Three different atoms in a one-dimensional trap

Atoms A, B and C of masses 6, 3 and 1 move on a continuous line, each in a harmonic trap with ħ = ω = 1. Pairs repel by gδ(x − x′), with g(AB) = 2, g(AC) = 10 and g(BC) = 0.5. E is the third level of odd parity of the internal motion, without the centre of mass's ½.

Bounds are rounded outwards (lower ones down, upper ones up). Gaps come from the printed numbers.

In mass-scaled coordinates this is a plane oscillator, where a pair of reduced mass μ makes a δ line of strength γ = g√μ: 2√2 = 2.8284 for AB, 10√(6/7) = 9.2582 for AC and 0.5√(3/4) = 0.43301 for BC. Each ordering fills a wedge of angle φ, with cos²φ = 2 × (6/7)/6² = 1/21 (77.40°) for BAC, cos²φ = 2 × (3/4)/3² = 1/6 (65.91°) for ABC and cos²φ = (6/7) × (3/4)/1² = 9/14 (36.70°) for ACB. Free levels are 2, 2, 4, 4, 4, 4, 6, 6, …, and hard cores on all three pairs give 3 + 180°/77.40° in BAC, so 4 ≤ E ≤ 5.326.

Weinstein weakens each line by letting it act on only n Hermite modes. With G their free resolvent, each negative eigenvalue of 1/γ + G(ε) is a level lifted above ε. One mode for each line lifts this level by less than 0.01.

Rayleigh–Ritz with polynomials in each wedge's polar coordinates gives upper bounds. Gaps are relative to the shift from 4, about 0.453.
n | trial functions | lower | upper | gap | time
1 | hard cores | 4.00 | 5.33 | 294% | 0.12 s
2 | 18 | 4.45 | 4.69 | 53% | 0.14 s
4 | 60 | 4.45302 | 4.45320 | 0.040% | 0.18 s
8 | 126 | 4.4530540 | 4.4530576 | 0.00079% | 0.25 s
16 | 270 | 4.45305688 | 4.45305733 | 9.9×10⁻⁵% | 0.51 s
So 4.45305688 ≤ E ≤ 4.45305733. Eight modes give 4.051 without AB (whose trial ⟨V⟩ is 0.108), 4.010 without AC (whose trial ⟨V⟩ is 0.043) and 4.297 without BC (whose trial ⟨V⟩ is 0.149).

The same methods enclose the other low levels of this symmetry.
level | free | bounds (lower at n = 8) | all cores hard
lowest | 2 | [2.742324, 2.742352] | 1 + 180°/77.40° ≈ 3.326 in BAC
second | 2 | [3.095163, 3.095190] | 1 + 180°/65.91° ≈ 3.731 in ABC
fourth | 4 | [4.673945, 4.674029] | 1 + 360°/77.40° ≈ 5.651 in BAC
fifth | 4 | [5.059637, 5.059738] | 3 + 180°/65.91° ≈ 5.731 in ABC
sixth | 4 | [5.238907, 5.238909] | 1 + 180°/36.70° ≈ 5.905 in ACB

Scaling all couplings:
g(AB), g(AC), g(BC) | lower at n = 16 | upper
0.2, 1, 0.05 | 4.0595663 | 4.0595665
1, 5, 0.25 | 4.2696549 | 4.2696553
4, 20, 1 | 4.6839045 | 4.6839058
20, 100, 5 | 5.283384 | 5.283418